Raising a lower bound a few Pauli strings at a time: one empty orbital and two lone pairs of dinitrogen tetroxide with its N4–O5 and N4–O6 bonds stretched to 1.90 Å, with one electron removed

Dinitrogen tetroxide (N₂O₄, SMILES O=[N+]([O-])[N+](=O)[O-], with its heavy atoms numbered from the left), with its N4–O5 and N4–O6 bonds stretched from 1.18 to 1.90 Å. It lies in the yz plane. We keep 4 electrons in 3 localized RHF/6-31G orbitals, and freeze the other 42. Filled in the mean field: 1 = py(N4), 2 = px(O6). Empty: 3 = p(O6).

Let a_p and b_p remove an up and a down electron from orbital p, and E_pq = a_p†a_q + b_p†b_q. Then H = Σ h_pq E_pq + ½ Σ (pq|rs) (E_pq E_rs − δ_qr E_ps) is defined by these rounded integrals, with h_pq = h_qp and (pq|rs) = (qp|rs) = (rs|pq). Any others are set to zero. That can drop small repulsion integrals, apart from their mean field, which we add to h. With that and the rounding, this H is only a model of the active space. Energies are in millihartree.
h11 = −1857, h22 = −1914, h33 = −1893, h13 = 107
(11|11) = 612, (11|22) = 306, (11|33) = 369, (22|22) = 756, (22|33) = 675, (33|33) = 747
(12|12) = 5, (13|13) = 69, (23|23) = 36
(11|13) = 93, (22|13) = −105, (33|13) = −102
(12|23) = −10

Here we take one electron away, and keep the same orbitals and geometry.

Number the spin orbitals so that c_p = a_p and c_(p+3) = b_p. The Jordan–Wigner transformation gives each a qubit, with c_j = Z_1⋯Z_(j−1)(X_j + iY_j)/2, so that its occupation is (1 − Z_j)/2. Then H is this sum:
−3840.25 + 456.5 Z1 + 287.75 Z2 + 264 Z3 + 456.5 Z4 + 287.75 Z5 + 264 Z6 + 75.25 Z1Z2 + 75 Z1Z3 + 153 Z1Z4 + 76.5 Z1Z5 + 92.25 Z1Z6 + 23.75 Y1Y3 + 23.75 X1X3 + 159.75 Z2Z3 + 76.5 Z2Z4 + 189 Z2Z5 + 168.75 Z2Z6 + 92.25 Z3Z4 + 168.75 Z3Z5 + 186.75 Z3Z6 + 75.25 Z4Z5 + 75 Z4Z6 + 23.75 Y4Y6 + 23.75 X4X6 + 159.75 Z5Z6 + 1.25 Y1Z2Y3 + 1.25 X1Z2X3 + 1.25 Y4Z5Y6 + 1.25 X4Z5X6 − 23.25 Z1Y4Z5Y6 − 23.25 Z1X4Z5X6 + 1.25 Y1Y2Y4Y5 + 1.25 Y1Y2X4X5 − 2.5 Y1Y2Y5Y6 − 2.5 Y1Y2X5X6 − 23.25 Y1Z2Y3Z4 + 26.25 Y1Z2Y3Z5 + 25.5 Y1Z2Y3Z6 + 1.25 X1X2Y4Y5 + 1.25 X1X2X4X5 − 2.5 X1X2Y5Y6 − 2.5 X1X2X5X6 − 23.25 X1Z2X3Z4 + 26.25 X1Z2X3Z5 + 25.5 X1Z2X3Z6 + 26.25 Z2Y4Z5Y6 + 26.25 Z2X4Z5X6 − 2.5 Y2Y3Y4Y5 − 2.5 Y2Y3X4X5 + 9 Y2Y3Y5Y6 + 9 Y2Y3X5X6 − 2.5 X2X3Y4Y5 − 2.5 X2X3X4X5 + 9 X2X3Y5Y6 + 9 X2X3X5X6 + 25.5 Z3Y4Z5Y6 + 25.5 Z3X4Z5X6 + 17.25 Y1Z2Y3Y4Z5Y6 + 17.25 Y1Z2Y3X4Z5X6 + 17.25 X1Z2X3Y4Z5Y6 + 17.25 X1Z2X3X4Z5X6

E₀ is the lowest energy of this finite-basis H for N↑ = 2 up and N↓ = 1 down electrons. ⟨H⟩ is linear in the moments, the expectation values of Pauli strings. As H is real, we can take the state to be real. Then strings with an odd number of Y's have moment zero, and so do those that change N↑ by an odd number. Minimizing ⟨H⟩ over all values of the moments that meet a chosen set of necessary conditions is a semidefinite program, and gives a lower bound (the moment or sum-of-squares hierarchy, or bootstrap).

The conditions that we impose are:
- Box bounds: every moment is within ±1.
- The square O†O has ⟨O†O⟩ ≥ 0 for every real combination O of the operators in a chosen basis, so that their moment matrix ⟨A†B⟩ is positive semidefinite. The basis can hold 1 and any string that is quadratic in the fermions: a single Z, or X or Y on each of two qubits with Z's between them, times i if it has one Y. The matrix has two blocks: mixed, for those that change N↑ by one, and same-spin, for the others. A moment enters the program when it first appears in H or in a condition, so a larger basis can bring new unknowns. So we test a candidate on the known part of its matrix, leaving out the operators whose products with it are new moments.
- Sum rules: ⟨(2N↑ − 4)P⟩ = ⟨(2N↓ − 2)P⟩ = 0 for every operator P that the basis can hold, where 2N↑ = 3 − Z1 − Z2 − Z3 and 2N↓ = 3 − Z4 − Z5 − Z6.

This H is small enough to diagonalize, so we do that first. To make a trial state, we take the main kets of the exact lowest state, and optimize and round their amplitudes. This trial state, which we don't normalize, gives an upper bound. Its kets give the qubits in order, with Z = 1 on 0 and Z = −1 on 1.
ψ = 50|110100⟩ + 28|011100⟩ − 20|110001⟩ + 9|011001⟩ + 8|101010⟩
Its energy is U ≈ −4519.747. By the gap we mean U minus the lower bound, and by a gain or loss a rise or fall of the lower bound. We also use E₀ to judge our progress and decide when to stop.

We start with these operators in the basis:
Block same-spin: 1, Z1, iY1X2, Y1Y2, iY1Z2X3, Y1Z2Y3, X1X2, iX1Y2, X1Z2X3, iX1Z2Y3, Z2, iY2X3, Y2Y3, X2X3, iX2Y3, Z3
The bound is then −5049.

At each step we look for single operators or small groups that would rule out the current minimizer, and shortlist them, mainly by cheap estimates that use ψ. We try each candidate by solving again, and keep the one that raises the bound most per operator. Those that we show or work through are picked afterwards: the winner, and a sample that favours large gains and violations. Choices are made before rounding, and ties or very near ties are broken arbitrarily. Gains, losses and computed bounds follow from the rounded gaps, so a very small gain or loss shows as zero. Moments, matrix entries, weights and other diagnostics are each rounded from unrounded values, so they can disagree in the last digits, or show as zero when small. Numbers are computed in floating point unless they are called proved. Proved bounds are rounded outwards, and the windows between them come from the printed numbers. By the minimizer we mean the optimal moments, taken near their analytic centre if they aren't unique.

The dual solution is a certificate: it writes ⟨H⟩ as the bound plus nonnegative terms, such as weighted squares. A term's slack is its value in ψ, so the slacks add up to the gap and show where the bound, or ψ, falls short. In a tight certificate, an operator's square can therefore have a large weight only if the operator nearly annihilates ψ. A certificate's split into squares isn't unique, so squares that we quote in different places can come from different splits.

Step 1. The gap is 529. We try 22 candidates.
The off-diagonal moments that lower the minimizer's energy most, relative to ψ, are ⟨Z2Y4Z5Y6⟩ = −1 (0.39 in ψ; coefficient 26.25 in ⟨H⟩, counting every term with this moment), ⟨Z2X4Z5X6⟩ = −1 (0.39 in ψ; coefficient 26.25 in ⟨H⟩) and ⟨Y1Z2Y3Y4Z5Y6⟩ = −1 (0.06 in ψ; coefficient 17.25 in ⟨H⟩).
As a check, we then solve for each operator not yet in block same-spin, with these gains: Z4 → 316; iY4X5 → 0; Y4Y5 → 6; iY4Z5X6 → 0; Y4Z5Y6 → 37; X4X5 → 6; iX4Y5 → 0; X4Z5X6 → 37; iX4Z5Y6 → 0; Z5 → 2; iY5X6 → 0; Y5Y6 → 11; X5X6 → 11; iX5Y6 → 0; Z6 → 5.
The best of these is also the best of our candidates. We keep Z4. To see why Z4 and the constant go together, note that Z4|110100⟩ = −|110100⟩. So this ket of ψ is annihilated by Z4 + 1. Its square averages to 0.57 in ψ, against 1.0 for Z4 alone. The new certificate has Z4 in the square of Z4 + 0.79 Z1 + 0.28 iY1Z2X3 + 0.83 + …, with weight 97.

Step 2. The gap is 213.1. We try 22 candidates, and show 9.
Terms with most slack, taking at most one from each block: the square of Z4 + 0.79 Z1 + 0.28 iY1Z2X3 + 0.83 + … with weight 97 has 35; 17(1 + ⟨Y1Z2Y3Y4Z5Y6⟩) has 18; 17(1 + ⟨Y1Z2Y3X4Z5X6⟩) has 18.
(a) The minimizer has ⟨Y4Z5Y6⟩ = 1 (−0.39 in ψ; coefficient 1.25 in ⟨H⟩), ⟨Z1⟩ = −0.46 and ⟨Z1Y4Z5Y6⟩ = 1. For O = Y4Z5Y6 − 0.8 Z1 − 0.8,
⟨O†O⟩ = 2.28 − 1.6⟨Z1Y4Z5Y6⟩ − 1.6⟨Y4Z5Y6⟩ + 1.28⟨Z1⟩ = 2.28 − 1.60 − 1.60 − 0.59 = −1.51, against 1.2 in ψ.
Adding Y4Z5Y6 would bring in 4 new moments, and constrain ⟨Y1Z2Y3Y4Z5Y6⟩, ⟨X1Z2X3Y4Z5Y6⟩, ⟨Z1Y4Z5Y6⟩, ⟨Z2Y4Z5Y6⟩ and ⟨Y4Z5Y6⟩, whose box-bound terms have slack 18 + 18 + 17 + 1 + 0 = 54. It gains 43.7.
(b) The minimizer has ⟨X4Z5X6⟩ = 1 (−0.39 in ψ; coefficient 1.25 in ⟨H⟩) and ⟨Z1X4Z5X6⟩ = 1. For O = Y1Z2Z3Y4 + 0.8 iY1Z2Z3Z4Z5X6 − 0.8 X1Z2Z3Z4Z5X6,
⟨O†O⟩ = 2.28 − 1.6⟨X4Z5X6⟩ − 1.6⟨Z1X4Z5X6⟩ + 1.28⟨Z1⟩ = 2.28 − 1.60 − 1.60 − 0.59 = −1.51, against 1.2 in ψ.
Adding Y1Z2Z3Y4, iY1Z2Z3Z4Z5X6 and X1Z2Z3Z4Z5X6 would constrain ⟨Z1X4Z5X6⟩ and ⟨X4Z5X6⟩, whose box-bound terms have slack 17 + 0 = 17. They gain 1.5.
Gains from other candidates: Y4Y5 → 5.6; Y4Y5, Y5Y6 and X5X6 → 42.2; X4Z5X6 → 43.7; iX4Z5Y6 → 0.6; Z5 and Z6 → 8.7; Y5Y6 → 12.4; Z6 → 8.7.
We keep Y4Z5Y6. The new certificate has Y4Z5Y6 in the square of Z1 − 0.92 Y4Z5Y6 + 0.51 Z4 − 0.35 Y1Z2Y3 + …, with weight 27, and its cross terms with Y4Z5Y6 supply all of the coefficient 17.25 of ⟨Y1Z2Y3Y4Z5Y6⟩ in ⟨H⟩.

Step 3. The gap is 169.4. We try 22 candidates, and show 7.
(a) The minimizer has ⟨Z2X4Z5X6⟩ = −1 (0.39 in ψ; coefficient 26.25 in ⟨H⟩), ⟨Z2⟩ = −1 and ⟨X4Z5X6⟩ = −0.75. For O = Z2 + 0.9 X4Z5X6 + 0.9,
⟨O†O⟩ = 2.62 + 1.8⟨Z2X4Z5X6⟩ + 1.8⟨Z2⟩ + 1.62⟨X4Z5X6⟩ = 2.62 − 1.80 − 1.80 − 1.22 = −2.20, against 1.0 in ψ.
Adding X4Z5X6 would bring in 4 new moments, and constrain ⟨Y1Z2Y3X4Z5X6⟩, ⟨X1Z2X3X4Z5X6⟩, ⟨Z1X4Z5X6⟩ and ⟨Z2X4Z5X6⟩, whose box-bound terms have slack 18 + 18 + 17 + 1 = 54. It gains 42.9.
(b) For O = X2Z3Z4Z5X6 + 0.9 Y2Z3Y4 − 0.9 iY2Z3Z4Z5X6,
⟨O†O⟩ = 2.62 + 1.8⟨Z2X4Z5X6⟩ + 1.8⟨Z2⟩ + 1.62⟨X4Z5X6⟩ = 2.62 − 1.80 − 1.80 − 1.22 = −2.20, against 1.0 in ψ.
Adding Y2Z3Y4, iY2Z3Z4Z5X6 and X2Z3Z4Z5X6 would constrain ⟨Z2X4Z5X6⟩, whose box-bound term has slack 1. They gain 1.3. The new minimizer satisfies this square mainly by moving ⟨Z2X4Z5X6⟩ from −1 to 0.66.
Gains from other candidates: iY4Z5X6 → 30.5; Z5 → 13.0; Y5Y6 → 11.1; iY1Z2Z3Z4X5, Y2Z3Y4 and iX2Z3Y4 → 1.1; Y2Z3Y4, iY2Z3Z4Z5X6 and iX2Z3Y4 → 1.3.
We keep X4Z5X6. The new certificate has X4Z5X6 in the square of Z1 − 0.54 Y4Z5Y6 − 0.54 X4Z5X6 − 0.35 Y1Z2Y3 + …, with weight 46, and its cross terms with X4Z5X6 supply all of the coefficient 17.25 of ⟨Y1Z2Y3X4Z5X6⟩ in ⟨H⟩.

Step 4. The gap is 126.5. We try 22 candidates, and show 11.
(a) The minimizer has ⟨Y1Y2Y4Y5⟩ = −1 (0.12 in ψ; coefficient 1.25 in ⟨H⟩), ⟨X1X2Y4Y5⟩ = −1 (0.12 in ψ; coefficient 1.25 in ⟨H⟩) and ⟨Z1Z2⟩ = 0.52. For O = Y4Y5 + 0.8 Y1Y2 + 0.8 X1X2,
⟨O†O⟩ = 2.28 + 1.6⟨Y1Y2Y4Y5⟩ + 1.6⟨X1X2Y4Y5⟩ − 1.28⟨Z1Z2⟩ = 2.28 − 1.60 − 1.60 − 0.67 = −1.59, against 2.0 in ψ.
Adding Y4Y5 would bring in the new moments ⟨Y1Z2Y3Y4Y5⟩ and ⟨X1Z2X3Y4Y5⟩, and constrain ⟨Y2Y3Y4Y5⟩, ⟨X2X3Y4Y5⟩, ⟨Y1Y2Y4Y5⟩ and ⟨X1X2Y4Y5⟩, whose box-bound terms have slack 2 + 2 + 1 + 1 = 6. It gains 5.1.
(b) The minimizer has ⟨Z6⟩ = 1 (0.75 in ψ) and ⟨Z1Y4Z5Y6⟩ = 0.79 (0.65 in ψ; coefficient −23.25 in ⟨H⟩). For O = Y4Z5Y6 − 0.8 iY4Z5X6 − 0.6 Z1,
⟨O†O⟩ = 2 − 1.6⟨Z6⟩ − 1.2⟨Z1Y4Z5Y6⟩ = 2.00 − 1.60 − 0.95 = −0.55, against 0.017 in ψ.
Adding iY4Z5X6 would bring in 6 new moments, and constrain ⟨Z6⟩, whose box-bound term has slack 2. It gains 42.4.
Gains from other candidates: Y4Y5, X4X5 and Y5Y6 → 23.9; X4X5, Y5Y6 and X5X6 → 41.2; iX4Z5Y6 → 42.4; Z5 → 5.6; Z5 and Z6 → 5.6; Y5Y6 → 10.9; X5X6 → 10.9; Y1Z2Z3Z4Y5, X2Z3Z4Z5X6 and iX2Z3Z4Z5Y6 → 2.3; iY1Z2Z3Z4Z5X6, Y1Z2Z3Z4Z5Y6 and iX2Z3Z4Y5 → 2.3.
We keep iY4Z5X6. Note that iY4Z5X6|110100⟩ = Y4Z5Y6|110100⟩. So this ket of ψ is annihilated by iY4Z5X6 − Y4Z5Y6. Its square averages to 0.50 in ψ, against 1.0 for iY4Z5X6 alone. The new certificate has iY4Z5X6 in the square of iY4Z5X6 + 0.96 Z4 + 0.84 Z1 − 0.67 Y4Z5Y6 + …, with weight 36.

Step 5. The gap is 84.1. We try 22 candidates, and show 10.
Terms with most slack: the square of Z1 + 0.96 Z4 + 0.35 iY4Z5X6 + 0.84 + … with weight 78 has 23; 9.0(1 + ⟨Y2Y3Y5Y6⟩) has 8; 9.0(1 + ⟨Y2Y3X5X6⟩) has 8.
(a) The minimizer has ⟨Y1Y2Y5Y6⟩ = 1 (0.04 in ψ; coefficient −2.5 in ⟨H⟩), ⟨Y1Y2X5X6⟩ = 1 (0.04 in ψ; coefficient −2.5 in ⟨H⟩), ⟨X1X2Y5Y6⟩ = 1 (0.04 in ψ; coefficient −2.5 in ⟨H⟩), ⟨Z1Z2⟩ = 0.63, ⟨Z5Z6⟩ = 0.65 and ⟨X1X2X5X6⟩ = 1. For O = Y1Y2 + X1X2 − Y5Y6 − X5X6,
⟨O†O⟩ = 4 − 2⟨Z1Z2⟩ − 2⟨Y1Y2Y5Y6⟩ − 2⟨Y1Y2X5X6⟩ − 2⟨X1X2Y5Y6⟩ − 2⟨X1X2X5X6⟩ − 2⟨Z5Z6⟩ = 4.00 (diagonal) − 10.56 (cross terms) = −6.56, against 1.2 in ψ.
Adding Y5Y6 and X5X6 would bring in 4 new moments, and constrain ⟨Y2Y3Y5Y6⟩, ⟨Y2Y3X5X6⟩, ⟨X2X3Y5Y6⟩, ⟨X2X3X5X6⟩ and 4 more, whose box-bound terms have slack 8 + 8 + 8 + 8 + 10 = 42. They gain 39.4, and separately they gain 15.0 and 15.0.
(b) The minimizer has ⟨Z5⟩ = 1. For O = X2Z3Z4X5 + 0.7 Y1Z2Z3Z4Z5Y6 + 0.7 iX2Z3Z4Y5,
⟨O†O⟩ = 1.98 − 1.4⟨Y1Y2Y5Y6⟩ − 1.4⟨Z5⟩ = 1.98 − 1.40 − 1.40 = −0.82, against 0.57 in ψ.
Adding Y1Z2Z3Z4Z5Y6, X2Z3Z4X5 and iX2Z3Z4Y5 would constrain ⟨Y1Y2Y5Y6⟩ and ⟨Z5⟩, whose box-bound terms have slack 2 + 0 = 2. They gain 2.4.
Gains from other candidates: Y4Y5, X4X5 and Y5Y6 → 26.5; X4X5 → 6.5; X4X5, Y5Y6 and X5X6 → 44.7; Y5Y6 → 15.0; X5X6 → 15.0; iY1Z2Z3Z4X5, Y1Z2Z3Z4Y5 and iX2Z3Z4Z5Y6 → 2.4; iY1Z2Z3Z4X5, iX2Z3Z4Z5Y6 and iY3Z4X5 → 2.2; X1Z2Z3X4, Y2Z3Z4Y5 and X3Z4Z5X6 → 2.1.
We keep Y5Y6 and X5X6. Note that Y5Y6|110100⟩ = −X5X6|110100⟩. So this ket of ψ is annihilated by Y5Y6 + X5X6. Its square averages to 0.57 in ψ, against 1.0 for Y5Y6 alone. The new certificate has Y5Y6 in the square of Y5Y6 + X5X6 + 0.67 Y2Y3 + 0.67 X2X3 + …, with weight 6.7, and its cross terms with Y5Y6 supply all of the coefficient 9 of ⟨X2X3Y5Y6⟩ in ⟨H⟩.

Step 6. The gap is 44.7. We try 22 candidates.
Terms with most slack: the square of Z1 + 0.95 Z4 + 0.41 iY4Z5X6 + 0.81 + … with weight 80 has 25.
Off the diagonal, the energy is lowered most by ⟨Y1Z2Y3Y4Z5Y6⟩ = −0.50 (0.06 in ψ; coefficient 17.25 in ⟨H⟩), ⟨Y1Z2Y3X4Z5X6⟩ = −0.50 (0.06 in ψ; coefficient 17.25 in ⟨H⟩) and ⟨X1Z2X3Y4Z5Y6⟩ = −0.50 (0.06 in ψ; coefficient 17.25 in ⟨H⟩).
As a check, we then solve for each operator not yet in block same-spin, with these gains: iY4X5 → 0.0; Y4Y5 → 5.3; X4X5 → 5.3; iX4Y5 → 0.0; iX4Z5Y6 → 0.0; Z5 → 4.7; iY5X6 → 0.6; iX5Y6 → 0.6; Z6 → 4.7.
The best of these is also the best of our candidates. We keep Y4Y5.

If a square averages to −v at the minimizer, forcing it up to zero should raise the bound by about kv²/2, where k is its stiffness. A new operator often gains more than that, since it allows other squares too. One extra solve gives the stiffness of every square: 1/k = gᵀ(∇²Φ)⁻¹g, where g is the gradient of that average with respect to the independent moments, and Φ = −μ Σ log det is the interior-point solver's barrier, summed over the blocks and scalar inequalities, at the central path's point with μ = gap/200. These estimates can be a poor guide, so we leave them out at steps where box bounds account for much of the gap.

Step 7. The gap is 39.4. We try 22 candidates, and show 11.
(a) The minimizer has ⟨Y2Y3Y5Y6⟩ = −0.32 (−0.08 in ψ; coefficient 9 in ⟨H⟩) and ⟨Z5⟩ = 1 (0.967 in ψ). For O = Y5Y6 − iX5Y6 + 0.3 Y2Y3,
⟨O†O⟩ = 2.09 − 2⟨Z5⟩ + 0.6⟨Y2Y3Y5Y6⟩ = 2.090 − 2.000 − 0.192 = −0.102, against 0.11 in ψ.
Adding iX5Y6 would bring in 6 new moments, and give the enlarged matrix the lowest eigenvalue −0.16, whose eigenvector's square has stiffness 11, which suggests a gain of 0.1. It gains 0.9.
(b) The minimizer has ⟨Z1Z5⟩ = −1 (−0.51 in ψ) and ⟨Y1Z2Y3Z5⟩ = −1 (−0.64 in ψ; coefficient 26.25 in ⟨H⟩). For O = Z5 + 0.7 Z1 + 0.7 Y1Z2Y3,
⟨O†O⟩ = 1.98 + 1.4⟨Z1Z5⟩ + 1.4⟨Y1Z2Y3Z5⟩ = 1.98 − 1.40 − 1.40 = −0.82, against 0.37 in ψ.
Adding Z5 would give eigenvalue −0.94 and stiffness 5.2, so we expect 2.3. It gains 5.3.
Gains from other candidates: iY4X5 → 2.2; X4X5 → 5.1; Z6 → 5.3; iY1Z2Z3X4, iY3Z4Z5X6 and iX3Z4Z5Y6 → 1.0; X1Z2Z3X4, Y3Z4Z5Y6 and X3Z4Z5X6 → 1.0; iX1Z2Z3Y4, iY2Z3Z4X5 and Y2Z3Z4Y5 → 1.2; iX1Z2Z3Y4, iY2Z3Z4X5 and iX3Y4 → 0.9; X1Z2Z3Z4X5, iX1Z2Z3Z4Y5 and Y2Z3Y4 → 1.2; iY2Z3Z4X5, Y2Z3Z4Y5 and iX3Y4 → 2.2.
We keep Z5. Note that Z5|110100⟩ = |110100⟩. So this ket of ψ is annihilated by Z5 − 1. Its square averages to 0.067 in ψ, against 1.0 for Z5 alone. The new certificate has Z5 in the square of Z5 − 0.53 Z3 + 0.06 X4Z5X6 − 0.95 + …, with weight 36, and its cross terms with Z5 supply 4.3 of the coefficient 23.75 of ⟨X4X6⟩ in ⟨H⟩.

Step 8. The gap is 34.1. We try 22 candidates, and show 9.
(a) The minimizer has ⟨Y1Y2X4X5⟩ = −1 (0.12 in ψ; coefficient 1.25 in ⟨H⟩), ⟨X1X2X4X5⟩ = −1 (0.12 in ψ; coefficient 1.25 in ⟨H⟩), ⟨Y2Y3X4X5⟩ = 1 (0.21 in ψ; coefficient −2.5 in ⟨H⟩), ⟨Z1Z2⟩ = 0.51 and ⟨Y1Y3⟩ = 0.35. For O = X4X5 + 0.8 Y1Y2 + 0.7 X1X2 − 0.6 Y2Y3,
⟨O†O⟩ = 2.49 + 1.6⟨Y1Y2X4X5⟩ + 1.4⟨X1X2X4X5⟩ − 1.2⟨Y2Y3X4X5⟩ − 1.12⟨Z1Z2⟩ − 0.96⟨Y1Y3⟩ = 2.49 − 1.60 − 1.40 − 1.20 − 0.57 − 0.34 = −2.62, against 1.4 in ψ.
Adding X4X5 would bring in the new moments ⟨Y1Z2Y3X4X5⟩ and ⟨X1Z2X3X4X5⟩, and give eigenvalue −1.3 and stiffness 14, so we expect 12. It gains 5.7.
(b) The minimizer has ⟨Z5⟩ = 0.96. For O = iY2Z3Z4X5 + 0.7 iX1Z2Z3Y4 − 0.7 Y2Z3Z4Y5,
⟨O†O⟩ = 1.98 + 1.4⟨X1X2X4X5⟩ − 1.4⟨Z5⟩ = 1.98 − 1.40 − 1.34 = −0.76, against 0.79 in ψ.
Adding iX1Z2Z3Y4, iY2Z3Z4X5 and Y2Z3Z4Y5 would give eigenvalue −0.39 and stiffness 20, so we expect 1.5. They gain 0.9.
Gains from other candidates: iY4X5 → 0.7; Y1Z2Z3Y4, X2Z3Z4X5 and Y3Y4 → 1.0; iY1Z2Z3Z4X5, iX2Z3Y4 and iY3Z4X5 → 1.0; iX1Z2Z3Y4, iY2Z3Z4X5 and iX3Y4 → 1.0; Y2Z3Y4, iX2Z3Y4 and iY3Z4X5 → 1.2; iX2Z3Y4, iY3Z4X5 and Y3Z4Y5 → 1.8; X2Z3Z4X5, iX2Z3Z4Y5 and Y3Y4 → 1.8.
We keep X4X5.

Step 9. The gap is 28.39. We try 13 candidates, and show 5.
Terms with most slack: the square of Z1 + 0.95 Z4 + 0.39 iY4Z5X6 + 0.8 + … with weight 81 has 23.
Off the diagonal, the energy is lowered most by ⟨Y1Z2Y3X4Z5X6⟩ = −0.50 (0.06 in ψ; coefficient 17.25 in ⟨H⟩), ⟨X1Z2X3X4Z5X6⟩ = −0.50 (0.06 in ψ; coefficient 17.25 in ⟨H⟩), ⟨Y1Z2Y3Y4Z5Y6⟩ = −0.47 (0.06 in ψ; coefficient 17.25 in ⟨H⟩) and ⟨X1Z2X3Y4Z5Y6⟩ = −0.47 (0.06 in ψ; coefficient 17.25 in ⟨H⟩).
Gains from some candidates: iY4X5 → 0.89; iX4Y5 → 0.89; iX1Z2Z3Y4, iY2Z3Z4X5 and Y2Z3Z4Y5 → 0.00; X1Z2Z3Z4X5, iX1Z2Z3Z4Y5 and iY2Z3X4 → 0.00; X1Z2Z3Z4X5, iX1Z2Z3Z4Y5 and Y2Z3Y4 → 0.00.
A larger group can help where its members can't. So when progress is slow, we may also add many of a block's operators at once, and repeatedly drop those that the certificate needs least. Of the groups along the way that are small enough for one step (never over 14) and keep over 15% of the gain that the pruning starts with, we take the one that gains most per operator. Blocks that lack fewer than four operators are left out. A dash means that the operators added gain too little to be worth pruning, or that pruning left no such group.
block | missing operators | gain from all | group left by pruning | its gain | per operator
same-spin | 6 | 2.34 | iX4Y5, Z6 | 0.89 | 0.45
mixed | 36 | 28.36 | iY3Z4Z5X6, Y3Z4Z5Y6, X3Z4Z5X6, iX3Z4Z5Y6 | 4.60 | 1.15
We keep iY3Z4Z5X6, Y3Z4Z5Y6, X3Z4Z5X6 and iX3Z4Z5Y6.

In tables, O combines the new operators, and perhaps some already in the basis, so that its square has a negative average at the minimizer.

Steps 10 to 15, showing only what we keep:
step | gap | add | O | ⟨O†O⟩ | in ψ | gain
10 | 23.79 | iY1Z2Z3X4 | iY3Z4Z5X6 − 0.8 Y3Z4Z5Y6 + 0.8 iX3Z4Z5Y6 + 0.7 iY1Z2Z3X4 + 0.7 X3Z4Z5X6 | −0.62 | 0.12 | 3.10
11 | 20.69 | Y1Z2Z3Y4, X1Z2Z3X4, iX1Z2Z3Y4 | iY1Z2Z3X4 + Y1Z2Z3Y4 − X1Z2Z3X4 + iX1Z2Z3Y4 | −0.68 | 0.34 | 11.52
12 | 9.17 | iY3X4 | iX1Z2Z3Y4 + 0.7 Y1Z2Z3Y4 + 0.6 iY3X4 + 0.4 iY1Z2Z3X4 − 0.4 X1Z2Z3X4 | −0.084 | 0.043 | 4.65
13 | 4.52 | X3X4 | Y1Z2Z3Y4 + iX1Z2Z3Y4 + 0.6 iY3X4 − 0.6 X3X4 − 0.2 Y3Z4Z5Y6 | −0.053 | 0.014 | 1.52
14 | 3.00 | iY1Z2Z3Z4Z5X6 | iX1Z2Z3Y4 + 0.8 Y1Z2Z3Y4 + 0.6 iY3X4 − 0.5 X3X4 + 0.4 iY1Z2Z3Z4Z5X6 − 0.4 iX3Z4Z5Y6 | −0.033 | 0.019 | 1.35
15 | 1.653 | iY4X5 | Y4Y5 − 0.8 iY4X5 + 0.6 Y1Y2 + 0.5 X1X2 − 0.5 Y2Y3 | −0.39 | 0.31 | 0.765

With 21 operators added, the bound is −4520.635 and the gap is 0.888. We stop here to keep the program small.

Gains from completing one block: same-spin → 0.695; mixed → 0.859.
Putting every allowed operator into the basis would leave a gap of 0.029.

A cheaper search takes the candidate with the highest score per operator at each step, without trying the others. Let −v be the lowest eigenvalue that the candidate's block would have at the minimizer, and s the average in ψ of that eigenvector's square. From the same start, each score picks up to 13 operators, and stops sooner if it finds no candidate that fits. These are its picks, and the gap after each:
By the violation v: Z4 → 213.1; Y4Z5Y6 → 169.4; X4Z5X6 → 126.5; Y4Y5 → 121.4; X5X6 → 109.4; Y5Y6 → 85.3; X4X5 → 77.9; Z5 → 67.3; iY4Z5X6 → 28.39; iY4X5 → 27.50; iX4Y5 → 27.01; iY5X6 → 26.87; iX5Y6 → 26.52.
By the relative violation v/(v + s): Z4 → 213.1; Y5Y6 → 200.7; X5X6 → 176.4; Y4Z5Y6 → 133.6; iY4Z5X6 → 99.3; X4Z5X6 → 44.7; Y4Y5 → 39.4; iY4X5 → 37.2; iY5X6 → 36.7; iX5Y6 → 36.1; X4X5 → 30.0; iX4Y5 → 29.48; Z5 → 26.52.
By their product v²/(v + s): Z4 → 213.1; Y5Y6 and X5X6 → 176.4; Y4Z5Y6 → 133.6; X4Z5X6 → 88.8; Y4Y5 → 85.3; X4X5 → 77.9; Z5 → 67.3; iY4Z5X6 → 28.39; iY4X5 → 27.50; iX4Y5 → 27.01; iY5X6 → 26.87; iX5Y6 → 26.52.
The search above, which also added many operators at once and pruned them, left 23.79 after 13 operators.

The sum-of-squares certificate for the conditions that we chose, rounded to rational numbers and verified in exact arithmetic, proves E₀ ≥ −4520.635. These are some of its main squares:
weight | operator | slack
266 | X2X3 − 0.99 iY2X3 − 0.96 iX2Y3 − 0.95 Y2Y3 + … | 0.01
261 | X1X2 − iX1Y2 − iY1X2 − 0.99 Y1Y2 + … | 0.001
86 | iX1Z2Z3Y4 + 0.84 Y1Z2Z3Y4 − 0.47 X1Z2Z3X4 + 0.4 iY1Z2Z3X4 + … | 0.20
32 | Z1 + 0.81 iY4Z5X6 − 0.78 Y4Z5Y6 + 0.57 + … | 0.05
24 | Y2Y3 + 0.88 iX2Y3 + 0.37 Y5Y6 + 0.37 X5X6 + … | 0.24
11 | iY1Z2Z3X4 + 0.82 iX3Z4Z5Y6 − 0.8 X1Z2Z3X4 + 0.71 X3X4 + … | 0.01
Note that X2X3|110100⟩ = iY2X3|110100⟩. So this ket of ψ is annihilated by X2X3 − iY2X3. Its square averages to 0.067 in ψ, against 1.0 for X2X3 alone.

With the trial state, we have proved −4520.635 ≤ E₀ ≤ −4519.746, a window of 0.889. Our earlier diagonalization gave E₀ ≈ −4519.776, so the lower bound is off by 0.859 and the upper by 0.030.